Certifying the spin gap of a C₁₄H₁₄ hydrocarbon with one hexagon in the extended Hubbard model

The molecule is C₁₄H₁₄, with the SMILES C=CC(C=C)=C1C=CC(C=C)=CC1=C. Its 14 carbons, numbered in that order, have one π orbital each, and the 14 bonds are 1–2–3–4–5, 6–7–8–9–10–11, 12–13–14, 3–6, 6–13 and 9–12. The Hamiltonian is H = −t Σ hᵢⱼ + U Σ nᵢ↑nᵢ↓ + V Σ (nᵢ − 1)(nⱼ − 1), where hᵢⱼ = Σσ (c†ᵢσ cⱼσ + h.c.) hops along a bond. Here t = 1, U = 3 and V = 1 on the bonds, so energies are in units of t.

For 14 π electrons in this finite lattice model, E(M) is the lowest energy with Sᶻ = M, that is, with total spin at least M. Is the ground state a singlet, and by what margin?

Bounds are rounded outwards (lower ones down, upper ones up). Gaps and ratios come from the rounded numbers.

The Hückel levels are ±2.336, ±1.892, ±1.447, ±1.154, ±1, ±0.708 and ±0.191, so 14 free electrons close a shell below a gap of 0.382. Atom by atom, the frontier orbitals are (0.37, 0.07, −0.35, 0.07, 0.37, −0.21, 0.21, 0.25, −0.16, 0.03, 0.17, −0.31, 0.10, 0.54) at −0.191 and (0.37, −0.07, −0.35, −0.07, 0.37, 0.21, 0.21, −0.25, −0.16, −0.03, 0.17, 0.31, 0.10, −0.54) at 0.191. Atoms 1, 3, 5, 7, 9, 11 and 13 form one sublattice, against seven in the other, so Ovchinnikov's rule suggests S = 0.

Free electrons have −17.46 at M = 0 and −17.07 at M = 1. With the interaction, matrix-product states of bond dimension 200 give E(0) ≤ −11.419 and E(1) ≤ −11.191.

The trial states suggest Δ = E(1) − E(0) ≈ 0.228, but a positive lower bound on Δ needs a lower bound on E(1) above −11.419. We minimize ⟨H⟩ over moments for which ⟨A†B⟩ is a positive semidefinite matrix, and verify the dual solution in interval arithmetic. The sector enters as ⟨A†Z⟩ = 0 for Z = Σnᵢ − 14 and, for M = 1, the total Sᶻ − 1. Moments are averaged over particle–hole conjugation and the symmetry (1↔5, 2↔4). Rung 0 draws A and B from 1, cᵢσ, nᵢ, nᵢ↑nᵢ↓, cᵢ↑cᵢ↓ and the spins Sᵢ, and each later rung adds a family, all together with adjoints, spin-rotated images and i ↔ j.

rung | added | moments | seconds | E(0) ≥ | E(1) ≥ | Δ ≥ | Δ ≤
0 | – | 325 and 574 | 0.4 | −17.457 | −17.075 | −5.656 | 6.266
1 | nᵢ↓cᵢ↑ on the 14 atoms | 424 and 779 | 1 | −14.781 | −14.480 | −3.061 | 3.590
2 | c†ᵢσ cⱼσ′ and cᵢσ cⱼσ′ on the 14 bonds | 914 and 1940 | 7.4 | −12.367 | −12.027 | −0.608 | 1.176
3 | Sᶻᵢcⱼ↑ + S⁻ᵢcⱼ↓ on the 14 bonds | 1267 and 2648 | 15 | −12.073 | −11.814 | −0.395 | 0.882
4 | nᵢcⱼ↑ on the 14 bonds | 1830 and 3791 | 43 | −11.878 | −11.605 | −0.186 | 0.687

No rung proves Δ > 0: the last leaves 0.414 between the bounds on E(1), which is 1.8 times the expected gap. The differences of each rung's two lower bounds, 0.301, 0.340, 0.259 and 0.273 from rung 1 on, are only estimates. At rung 2, a rotation-invariant mixture with only ⟨S²⟩ ≥ 2 has 914 moments and gives E(1) ≥ −12.316, a loss of 0.289.

Some uncertified moments at rung 4, beside the symmetry-averaged trial states', are:

moment | M = 0, optimum | M = 0, trial | M = 1, optimum | M = 1, trial
⟨Sᶻ₁⟩ | 0.000 | 0.000 | 0.156 | 0.192
⟨Sᶻ₂⟩ | 0.000 | 0.000 | −0.035 | −0.062
⟨Sᶻ₃⟩ | 0.000 | 0.000 | 0.132 | 0.182
⟨Sᶻ₆⟩ | 0.000 | 0.000 | 0.043 | 0.033
⟨Sᶻ₇⟩ | 0.000 | 0.000 | 0.036 | 0.026
⟨Sᶻ₈⟩ | 0.000 | 0.000 | 0.057 | 0.057
⟨Sᶻ₉⟩ | 0.000 | 0.000 | 0.024 | 0.004
⟨Sᶻ₁₀⟩ | 0.000 | 0.000 | −0.0004 | −0.002
⟨h₁₂⟩ | 1.525 | 1.590 | 1.456 | 1.471
⟨h₂₃⟩ | 0.911 | 0.833 | 0.971 | 0.967
⟨h₃₆⟩ | 1.059 | 1.111 | 0.859 | 0.732
⟨h₆₇⟩ | 1.050 | 0.980 | 1.131 | 1.213
⟨h₆,₁₃⟩ | 0.864 | 0.841 | 0.935 | 0.970
⟨h₇₈⟩ | 1.343 | 1.417 | 1.246 | 1.213
⟨h₈₉⟩ | 1.017 | 0.956 | 1.089 | 1.163
⟨h₉,₁₀⟩ | 0.776 | 0.706 | 0.831 | 0.706

For other values of V the first rungs give these lower bounds on Δ.

V | E(0) ≤ | E(1) ≤ | difference | rung 1 | rung 2
0 | −9.592 | −9.409 | 0.183 | −0.705 | −0.618
0.375 | −10.197 | −10.000 | 0.197 | −1.422 | −0.587
0.75 | −10.890 | −10.677 | 0.213 | −2.329 | −0.590
1.5 | −12.717 | −12.439 | 0.278 | −4.876 | −0.795
3 | −25.346 | −22.243 | 3.103 | −5.617 | 0.948